The one-dimensional soft-Coulomb model of [H–He–H–H]²⁺

Three electrons on a continuous line repel by w(r) = 1/√(r² + 0.25), in atomic units. Fixed nuclei of charges 1, 2, 1 and 1 at x = −3, −1, 1 and 3 attract each with v(x) = −1/√((x + 3)² + 0.25) − 2/√((x + 1)² + 0.25) − 1/√((x − 1)² + 0.25) − 1/√((x − 3)² + 0.25). E is the lowest doublet, and E′ the second doublet. Nuclear repulsion is not included.

Bounds, including those on v, orbital energies and Onsager's cost, are rounded outwards (lower ones down, upper ones up). Gaps and the percentage recovered come from the printed numbers.

Cutting the line at ±9 with Neumann conditions can only lower E, and v ≥ −0.599 outside. With one, two or three electrons out there, their repulsion dropped and the rest bounded as below, the energy is at least −6.817 − 0.599 = −7.416, −3.994 − 2 × 0.599 = −5.192 or −3 × 0.599 = −1.797. So a lower bound for |x| < 9 holds on the whole line, up to −7.416.

At the nuclei, v(−3) = −2 − 2/√4.25 − 1/√16.25 − 1/√36.25 = −3.384, v(−1) = −1/√4.25 − 4 − 1/√4.25 − 1/√16.25 = −5.218, v(1) = −1/√16.25 − 2/√4.25 − 2 − 1/√4.25 = −3.703 and v(3) = −1/√36.25 − 2/√16.25 − 1/√4.25 − 2 = −3.147. Inside the cuts, orbitals 1 to 4 have energies of at least −3.994, −3.002, −2.612, −2.259. Dropping w gives E ≥ −2 × 3.994 − 3.002 = −10.990.

Onsager: w is positive definite, so the three electrons with countercharges 0.4, 1.2, 0.6 and 0.4 at −3, −1, 1 and 3 have energy ≥ 0, self-terms included. In place of their repulsion, v becomes −0.6/√((x + 3)² + 0.25) − 0.8/√((x + 1)² + 0.25) − 0.4/√((x − 1)² + 0.25) − 0.6/√((x − 3)² + 0.25), at a cost of ½(3 + 0.4² + 1.2² + 0.6² + 0.4²)w(0) + 1.44w(2) + 0.72w(4) + 0.16w(6) ≤ 6.024. The new levels inside the cuts give E ≥ −2 × 1.647 − 1.289 − 6.024 = −10.607, recovering 18% of w's effect (about 2.18).

A preliminary trial state gives E ≤ −8.8. Bazley's inequality w ≥ P[P(w + c)⁻¹P]⁻¹P − c holds for any projection P and shift c > 0. If P keeps the orbital products with energy under the cutoff −8.8 + 3c, all others stay at or above −8.8, and a finite matrix gives the bound. Projected singly, the pairs in the orbitals (1,1,2), even or odd under exchange, would trade means for harmonic means:
pair | number | ⟨w⟩ | 1/⟨1/(w + 0.15)⟩ − 0.15
(1,1) even | 1 | 1.304 | 1.111
(1,2) odd | 1.5 | 0.679 − 0.117 ≈ 0.562 | 0.487
(1,2) even | 0.5 | 0.679 + 0.117 ≈ 0.796 | 0.603
First order is about −10.990 + 1.304 + 1.5 × 0.562 + 0.5 × 0.796 ≈ −8.445. The cutoff −8.35 keeps 21 doublets and gives −8.887. The best trial state's main configurations in the first eight orbitals have these uncertified weights.
orbitals | energy | in that matrix's lowest state | in the best trial state
(1,1,2) | −2 × 3.994 − 3.002 = −10.990 | 0.6451 | 0.6062
(1,1,4) | −2 × 3.994 − 2.259 = −10.247 | 0.1620 | 0.1725
(1,1,3) | −2 × 3.994 − 2.612 = −10.600 | 0.1190 | 0.1182
(1,2,3) | −3.994 − 3.002 − 2.612 = −9.608 | 0.0518 | 0.0623
(1,3,4) | −3.994 − 2.612 − 2.259 = −8.865 | 0.0078 | 0.0122
(1,2,4) | −3.994 − 3.002 − 2.259 = −9.255 | 0.0056 | 0.0082
(1,3,3) | −3.994 − 2 × 2.612 = −9.218 | 0.0042 | 0.0055
all others | – | 0.0045 | 0.0149

Rayleigh–Ritz with walls at ±9 gives upper bounds, and gaps are relative to w's effect, 2.18.
c | cutoff | Neumann states | lower | upper | gap | time
0.15 | −8.35 | 21 | −8.89 | −8.78 | 5.0% | 40 ms
0.5 | −7.3 | 54 | −8.847 | −8.801 | 2.1% | 50 ms
1 | −5.8 | 158 | −8.829 | −8.810 | 0.87% | 80 ms
2 | −2.8 | 662 | −8.8195 | −8.8141 | 0.25% | 0.40 s
3 | 0.2 | 1600 | −8.8172 | −8.8150 | 0.10% | 1.7 s
With fewer states, Neumann cuts at ±4 give −8.903 inside and −8.718 outside, and walls there give −8.747. Neumann cuts at ±6 give −8.820 inside and −7.798 outside, and walls there give −8.814. Altogether −8.8172 ≤ E ≤ −8.8150.

The same method encloses the other state.
state | bound without w (inside the cuts) | main orbitals and weight | lower | upper | minus E
second doublet | −10.600 | (1,1,3), 43% | −8.4483 | −8.4443 | [0.3667, 0.3729]

Moving the four nuclei gives:
spacings | nuclear repulsion | that plus E | E′ − E
1, 1, 1 | 5w(1) + 3w(2) + w(3) = 6.2561 | [−5.3727, −5.3642] | [0.7446, 0.7615]
1.5, 1.5, 1.5 | 5w(1.5) + 3w(3) + w(4.5) = 4.3695 | [−5.5793, −5.5733] | [0.4950, 0.5062]
2, 2, 2 | 5w(2) + 3w(4) + w(6) = 3.33566 | [−5.4816, −5.4793] | [0.3667, 0.3729]
2.5, 2.5, 2.5 | 5w(2.5) + 3w(5) + w(7.5) = 2.6912 | [−5.3659, −5.3559] | [0.2663, 0.2838]
3.5, 3.5, 3.5 | 5w(3.5) + 3w(7) + w(10.5) = 1.9368 | [−5.231, −5.207] | [0.088, 0.137]
So along this path the total has a local minimum between (1, 1, 1) and (2, 2, 2).